Density-matrix bounds for NPN⁻ as the orbital space grows

The model geometry is linear, with these bond lengths in Å: each P–N 1.52. H(M) is the Coulomb Hamiltonian of 10 electrons in the 5 highest filled orbitals of restricted Hartree–Fock/cc-pVDZ and the first M − 5 of their MP2 natural virtual orbitals, with 10 inner orbitals (5 ag, 3 b₁u, 1 b₂u, 1 b₃u) kept full. This finite model is defined by its integrals in double precision, and its lower bounds say nothing about the continuum.

Orbitals (D2h labels; main atomic weights; outer means beyond the valence shells):
1 (b₂u), 2 (b₃u): π(P–N); N 2p 51%, P 3p 49%
3 (b₁u): σ(P–N); N 2p 74%, N 2s 16%
4 (b₂g), 5 (b₃g): nonbonding π; N 2p 94%
6 (b₂u), 7 (b₃u): π*(P–N); P 3p 49%, N 2p 49%
8 (ag): σ*(P–N); N 2p 46%, P 3s 38%, non-valence 10%
9 (b₂g), 10 (b₃g): outer N pπ
11 (b₁u): partly outer σ

E(M) is its lowest singlet eigenvalue, in millihartree (mEh) from the Hartree–Fock determinant Φ, at −449.5066 hartree. How tight are the lower bounds at M = 7, 8, 10 and 11, and does a bound for one space hold in the next?

Energy bounds are rounded outwards (lower ones down, upper ones up), and the tabulated MP2, CCSD and CCSD(T) energies towards E. The gaps and percentages that follow come from the printed numbers.

⟨H⟩ is linear in the one- and two-electron density matrices (the moments), so its minimum under conditions that every state obeys is a lower bound, here certified in interval arithmetic. The minimizing moments are called the optimum. With annihilators a, occupations n = a†a and their total N, ⟨B†B⟩ ≥ 0 for any linear combination B of monomials aa (D), a†a† (Q) or a†a (G). For aaa (T1) or a†aa (T2), the three-electron terms cancel in ⟨B†B + BB†⟩ ≥ 0. The moments are spin-invariant, and obey the sum rules ⟨X(N − 10)⟩ = ⟨XS_z⟩ = 0 for X = 1 or a†a.

The MP2 occupations of orbitals 6 to 11 are 0.082, 0.082, 0.046, 0.013, 0.013, 0.0078. Full CI gives the trial states Ψ, which are numerically exact.
M | determinants | totally symmetric singlet functions | distinct moments | E ≤
7 | C(7,5)² = 441 | 41 | 143 | −79.677
8 | C(8,5)² = 3,136 | 178 | 196 | −117.595
10 | C(10,5)² = 63,504 | 2,584 | 443 | −165.490
11 | C(11,5)² = 213,444 | 7,856 | 589 | −179.216

Lower bounds, each with its gap over the correlation energy −E(M) and its seconds:
M | DQ | DQG | DQG+T1 | DQG+T1+T2
7 | −288 (261%, 0.02) | −83.89 (5.3%, 0.05) | −83.47 (4.8%, 0.09) | −79.983 (0.38%, 0.4)
8 | −867 (637%, 0.04) | −130.11 (11%, 0.07) | −126.16 (7.3%, 0.1) | −118.372 (0.66%, 0.6)
10 | −2189 (1223%, 0.1) | −183.08 (11%, 0.2) | −176.39 (6.6%, 0.6) | −166.575 (0.66%, 4.2)
11 | −2533 (1313%, 0.2) | −201.0 (12%, 0.2) | −193.28 (7.8%, 0.7) | −180.355 (0.64%, 5.7)

At M = 7 (moments are uncertified), the DQG optimum violates T2, for example on orbitals 1, 2 [π(P–N)] and 6, 7 [π*(P–N)]. Take B₁ = a†₂↓a₇↑a₁↓ and B₂ = a†₂↓a₆↓a₂↑ (braces are anticommutators).
rounded mean of | Ψ | DQG
{B₁†, B₁} = n₁↓(1−n₂↓)n₇↑ + (1−n₁↓)n₂↓(1−n₇↑) = n₂↓ − n₁↓n₂↓ + n₁↓n₇↑ − n₂↓n₇↑ | 0.0096 | 0.0128
{B₂†, B₂} = n₂↑(1−n₂↓)n₆↓ + (1−n₂↑)n₂↓(1−n₆↓) | 0.0045 | 0.0015
{B₁†, B₂} = [(1−n₂↓) + n₂↓]a†₁↓a†₇↑a₆↓a₂↑ = a†₁↓a†₇↑a₆↓a₂↑ | −0.0057 | −0.0058
In the last column the cross term's size exceeds the Cauchy–Schwarz limit √(0.0128×0.0015) = 0.0044. For B = B₁ + 2B₂, ⟨B†B + BB†⟩ = 0.0128 + 4×0.0015 − 4×0.0058 = −0.0044, against 0.0048 in Ψ. Alone, this 2×2 block gives E ≥ −83.87, closing 0.5% of the gap.

At M = 8, the DQG optimum violates T1, for example on orbitals 5 [nonbonding π] and 6, 7 [π*(P–N)]. For B = a₇↑a₆↑a₅↑, {B†, B} = n₅↑n₆↑n₇↑ + (1−n₅↑)(1−n₆↑)(1−n₇↑) = 1 − n₅↑ − n₆↑ − n₇↑ + n₅↑n₆↑ + n₅↑n₇↑ + n₆↑n₇↑ has the mean 0.0020 in Ψ, but −0.0014 in that optimum. Alone, this inequality gives E ≥ −130.09, closing 0.2% of the gap.

At M = 8, the DQG optimum violates T2, for example on orbitals 3 [σ(P–N)], 4 [nonbonding π], 6, 7 [π*(P–N)] and 8 [σ*(P–N)]. Take B₁ = a†₃↑a₆↑a₄↑ and B₂ = a†₈↑a₇↑a₆↑.
rounded mean of | Ψ | DQG
{B₁†, B₁} = (1−n₃↑)n₄↑n₆↑ + n₃↑(1−n₄↑)(1−n₆↑) = n₃↑ − n₃↑n₄↑ − n₃↑n₆↑ + n₄↑n₆↑ | 0.024 | 0.030
{B₂†, B₂} = n₆↑n₇↑(1−n₈↑) + (1−n₆↑)(1−n₇↑)n₈↑ | 0.019 | 0.007
{B₁†, B₂} = −[n₆↑ + (1−n₆↑)]a†₄↑a†₈↑a₇↑a₃↑ = −a†₄↑a†₈↑a₇↑a₃↑ | 0.018 | 0.020
In the last column the cross term's size exceeds the Cauchy–Schwarz limit √(0.030×0.007) = 0.014. For B = B₁ − 2B₂, ⟨B†B + BB†⟩ = 0.030 + 4×0.007 − 4×0.020 = −0.022, against 0.028 in Ψ. Alone, this 2×2 block gives E ≥ −129.99, closing 1.0% of the gap.

At M = 10, the DQG optimum violates T1, for example on orbitals 1, 2 [π(P–N)], 3 [σ(P–N)] and 8 [σ*(P–N)]. Take B₁ = a₃↑a₂↓a₂↑, B₂ = a₃↑a₁↓a₁↑ and B₃ = a₈↓a₈↑a₃↑.
rounded mean of | Ψ | DQG
{B₁†, B₁} = n₂↑n₂↓n₃↑ + (1−n₂↑)(1−n₂↓)(1−n₃↑) = 1 − n₂↑ − n₂↓ − n₃↑ + n₂↑n₂↓ + n₂↑n₃↑ + n₂↓n₃↑ | 0.959 | 0.965
{B₂†, B₂} = n₁↑n₁↓n₃↑ + (1−n₁↑)(1−n₁↓)(1−n₃↑) | 0.959 | 0.965
{B₃†, B₃} = n₃↑n₈↑n₈↓ + (1−n₃↑)(1−n₈↑)(1−n₈↓) | 0.002 | 0.005
{B₁†, B₂} = [n₃↑ + (1−n₃↑)]a†₂↑a†₂↓a₁↓a₁↑ = a†₂↑a†₂↓a₁↓a₁↑ | 0.002 | 0.003
{B₁†, B₃} = [n₃↑ + (1−n₃↑)]a†₂↑a†₂↓a₈↓a₈↑ = a†₂↑a†₂↓a₈↓a₈↑ | −0.023 | −0.071
{B₂†, B₃} = [n₃↑ + (1−n₃↑)]a†₁↑a†₁↓a₈↓a₈↑ = a†₁↑a†₁↓a₈↓a₈↑ | −0.023 | −0.071
For B = B₁ + B₂ + 10B₃, the last column gives ⟨B†B + BB†⟩ = 0.965 + 0.965 + 100×0.005 + 2×0.003 − 20×0.071 − 20×0.071 = −0.404, against 1.202 in Ψ. Alone, this 3×3 block gives E ≥ −182.81, closing 1.5% of the gap.

The best bounds enclose the fall in E at each step. The last two columns name the first trial state that lies below the smaller space's lower bound.
step | at least | at most | undercuts DQG | undercuts DQ
7 → 8 | −79.983 − (−117.595) = 37.612 | −79.677 − (−118.372) = 38.695 | M = 8 | none here
8 → 10 | −118.372 − (−165.490) = 47.118 | −117.595 − (−166.575) = 48.98 | M = 10 | none here
10 → 11 | −166.575 − (−179.216) = 12.641 | −165.490 − (−180.355) = 14.865 | none here | none here
So a bound does not carry over: the best one for M = 7, 8 or 10 is provably false in the next space.

Floating-point approximations, and the side of E(M) on which the bounds put them:
M | MP2 | CCSD | CCSD(T)
7 | −68.9 above | −73.6 above | −78.79 above
8 | −118.25 undecided | −109.5 above | −117.20 above
10 | −160.0 above | −158.6 above | −163.62 above
11 | −176.8 above | −172.0 above | −177.27 above
With all 31 virtual orbitals, MP2 gives −275.2.